Bazley's bounds for two particles on a sphere around a magnetic monopole, with inverse-quartic repulsion

Two charged particles on a sphere that is pierced evenly by four flux quanta have H = ½(π₁² + π₂²) + V, with V = 80/r⁴ along the chord r, for unit radius. The π are kinetic momenta, every Landau level is kept, and there is no Zeeman term. E is the second level with total angular momentum 0, whose states are spatially symmetric.

Bounds are rounded outwards (lower ones down, upper ones up). Gaps come from the printed numbers.

Write the state as f(r) times the free state in the lowest Landau level. On f, H = 2 + K + V, and means ⟨…⟩ have the weight r⁹ on [0, 2]. Here Krᵏ = ¼k(k + 10) rᵏ − k(k + 8) rᵏ⁻², so Kr² = −20 + 6r². ⟨Krᵏ⟩ = 0 gives ⟨r⁻⁴⟩ = 5/48, ⟨r⁻²⟩ = 5/16, ⟨r²⟩ = 10/3, ⟨r⁴⟩ = 80/7, ⟨r⁶⟩ = 40 and ⟨r⁸⟩ = 1280/9.

K has eigenfunctions f₀ = 1 and f₁ = 1 − (3/10)r², at 0 and 6, and ⟨f₁²⟩ = ⟨1 − (3/5)r² + (9/100)r⁴⟩ = 1 − 2 + 36/35 = 1/35. If P projects on the first n, Schwarz's inequality gives Bazley's V ≥ P(PV⁻¹P)⁻¹P. K plus this smaller operator is an n × n matrix with all other levels untouched, so its levels are lower bounds. V⁻¹ = r⁴/80 needs
⟨f₀|r⁴|f₀⟩ = ⟨r⁴⟩ = 80/7
⟨f₀|r⁴|f₁⟩ = ⟨r⁴ − (3/10)r⁶⟩ = 80/7 − 12 = −4/7
⟨f₁|r⁴|f₁⟩ = ⟨r⁴ − (3/5)r⁶ + (9/100)r⁸⟩ = 80/7 − 24 + 64/5 = 8/35.
Normalized, V⁻¹ ≈ [[0.1429, −0.04226], [−0.04226, 0.1000]], which is inverted before rounding.
For n = 2, inverting and adding K gives [[8.0000, 3.3806], [3.3806, 17.4286]], with second eigenvalue 12.7143 + √(4.7143² + 3.3806²) ≈ 18.515. Merging all its eigenvalues, 6.913 and 18.515, with the untouched 14, 24, … leaves E − 2 ≥ 14.000.

From above, ⟨1/r⁴ − (3/10)/r²⟩ = 5/48 − 3/32 = 1/96 and ⟨1/r⁴ − (3/5)/r² + 9/100⟩ = 5/48 − 3/16 + 9/100 = 1/150 give the Ritz matrix [[8.3333, 4.9301], [4.9301, 24.6667]], with second eigenvalue 16.5 + √(8.1667² + 4.9301²) ≈ 26.039. Here are the bounds on E − 2, with gaps relative to V's shift of this level, about 11.4.
n | lower | upper | gap
2 | 14.000 | 26.040 | 106%
3 | 17.299 | 17.897 | 5.2%
4 | 17.4120 | 17.4168 | 0.042%
8 | 17.4144961 | 17.4145007 | 4.0×10⁻⁵%
16 | 17.41449892900 | 17.41449892912 | 1.1×10⁻⁹%
Altogether 19.41449892900 ≤ E ≤ 19.41449892912.